Counting the levels of He⁺ beside an antiproton under −1/18 at R = 12

An electron in ℝ³ has H = −½Δ − 2/r_A + 1/r_B in atomic units, with A and B fixed 12 apart. How many states, not counting spin, lie below E = −1/18?

Intervals for energies are rounded outwards (lower ends down, upper ends up). The percentage comes from the printed numbers.

The united atom, of charge 1, has n < 3 there, or 1 + 4 = 5 states. Separate atoms, each shifted by the other charge over R, have 1 + 4 + 9 = 14 on A under −5/36. The classical phase space holds 22.6. None of this is a proof.

With ξ = (r_A+r_B)/12, η = (r_B−r_A)/12 and axial angular momentum ±m, 2r_Ar_B(H + 1/18) splits into
X = −∂(ξ²−1)∂ + m²/(ξ²−1) + 4(ξ²−1) − 12ξ and Y = −∂(1−η²)∂ + m²/(1−η²) + 4(1−η²) − 36η.
Its positive prefactor keeps the number of negative directions, so each pair of eigenvalues with αᵢ + βⱼ < 0 is one level under −1/18, whose united-atom name has l = j+m and n = i+l+1. On Laguerre and Legendre series X and Y are diagonal plus squares. Dropping all squares gives αᵢ ≥ 4(2i+m+1) − m²/4 − 18 and βⱼ ≥ l(l+1) − 36. Keeping the squares among the first N and L coefficients raises these floors, and setting the other coefficients to zero gives ceilings. That brackets the number of levels at each m:
N | L | m=0 | m=1 | m=2 | m=3 | m≥4 | states | time
0 | 0 | 0–32 | 0–25 | 0–15 | 0–9 | 0–5 | 0–140 | 1 ms
2 | 3 | 3–22 | 2–15 | 2–8 | 0–2 | 0 | 11–72 | 9 ms
3 | 5 | 6–14 | 4–7 | 2–3 | 1 | 0 | 20–36 | 10 ms
4 | 7 | 8–11 | 5 | 2 | 1 | 0 | 24–27 | 10 ms
5 | 9 | 8–9 | 5 | 2 | 1 | 0 | 24–25 | 20 ms
6 | 12 | 8 | 5 | 2 | 1 | 0 | 24 | 20 ms

Here are the eigenvalues, each certified to a unit in its last place, and the last β with which each α has a negative sum. All of them grow with m, so the first empty m ends the list.
m = 0: α = −10.6, −3.8, 6.4, 19.0, 33.7, …; β = −27.2, −10.1, 5.3, 18.8, …. −10.6 pairs up to 5.3 (1sσ to 3dσ); −3.8 pairs up to −10.1 (2sσ, 3pσ); 6.4 pairs up to −10.1 (3sσ, 4pσ); 19.0 pairs up to −27.2 (4sσ).
m = 1: α = −8.5, 0.5, 12.0, 25.7, …; β = −18.0, −1.6, 12.9, …. −8.5 pairs up to −1.6 (2pπ, 3dπ); 0.5 pairs up to −1.6 (3pπ, 4dπ); 12.0 pairs up to −18.0 (4pπ).
m = 2: α = −6.0, 4.6, 17.4, …; β = −8.2, 7.5, …. −6.0 pairs up to −8.2 (3dδ); 4.6 pairs up to −8.2 (4dδ).
m = 3: α = −3.3, 8.7, …; β = 2.2, 17.5, …. −3.3 pairs up to 2.2 (4fφ).
m = 4: α = −0.5, …; β = 13.6, …. No sum is negative.
That makes exactly 8 + 2×(5 + 2 + 1) = 24 states.

Compared with the united atom, 3pπ, 3pσ, 3dσ, 3dδ, 3sσ, 3dπ, 4fφ, 4pσ, 4sσ, 4pπ, 4dδ and 4dπ have sunk below −1/18. The last level in is 4fφ, in [−0.0595, −0.0594], and the first out is 4fδ, in [−0.0502, −0.0501]. Phase space was 5.8% too low.

At R = 24, X's last terms become 16(ξ²−1) − 24ξ, and Y's 16(1−η²) − 72η.
m = 0: α = −18.3, −3.9, 14.2, 35.4, 59.0, …; β = −58.2, −31.4, −6.6, 15.8, 35.8, …. −18.3 pairs up to 15.8 (1sσ to 4fσ); −3.9 pairs up to −6.6 (2sσ to 4dσ); 14.2 pairs up to −31.4 (3sσ, 4pσ); 35.4 pairs up to −58.2 (4sσ).
m = 1: α = −12.2, 4.2, 24.0, 46.5, …; β = −44.1, −18.3, 5.4, 26.7, …. −12.2 pairs up to 5.4 (2pπ to 4fπ); 4.2 pairs up to −18.3 (3pπ, 4dπ); 24.0 pairs up to −44.1 (4pπ).
m = 2: α = −6.0, 12.4, 33.6, …; β = −29.6, −4.7, 18.0, …. −6.0 pairs up to −4.7 (3dδ, 4fδ); 12.4 pairs up to −29.6 (4dδ).
m = 3: α = 0.4, 20.5, …; β = −14.6, 9.5, …. 0.4 pairs up to −14.6 (4fφ).
m = 4: α = 6.9, …; β = 1.1, …. No sum is negative.
That makes exactly 10 + 2×(6 + 3 + 1) = 30 states. From R = 12, the list gains 4fδ, 4fπ, 4fσ and 4dσ.

At R = 48, X's last terms become 64(ξ²−1) − 48ξ, and Y's 64(1−η²) − 144η.
m = 0: α = −34.1, −4.0, 30.1, 67.6, 108.1, 151.5, …; β = −121.4, −77.3, −35.7, 3.0, 38.6, …. −34.1 pairs up to 3.0 (1sσ to 4fσ); −4.0 pairs up to 3.0 (2sσ to 5fσ); 30.1 pairs up to −35.7 (3sσ to 5dσ); 67.6 pairs up to −77.3 (4sσ, 5pσ); 108.1 pairs up to −121.4 (5sσ).
m = 1: α = −20.1, 12.1, 48.0, 87.1, 129.0, …; β = −98.6, −55.7, −15.5, 21.7, …. −20.1 pairs up to −15.5 (2pπ to 4fπ); 12.1 pairs up to −15.5 (3pπ to 5fπ); 48.0 pairs up to −55.7 (4pπ, 5dπ); 87.1 pairs up to −98.6 (5pπ).
m = 2: α = −6.0, 28.2, 65.8, 106.4, …; β = −75.4, −33.8, 5.0, 40.8, …. −6.0 pairs up to 5.0 (3dδ to 5gδ); 28.2 pairs up to −33.8 (4dδ, 5fδ); 65.8 pairs up to −75.4 (5dδ).
m = 3: α = 8.2, 44.3, 83.5, …; β = −52.0, −11.6, 25.9, …. 8.2 pairs up to −11.6 (4fφ, 5gφ); 44.3 pairs up to −52.0 (5fφ).
m = 4: α = 22.5, 60.3, …; β = −28.1, 11.0, …. 22.5 pairs up to −28.1 (5gγ).
m = 5: α = 36.9, …; β = −3.9, …. No sum is negative.
That makes exactly 14 + 2×(9 + 6 + 3 + 1) = 52 states. From R = 12, the list gains 17 levels.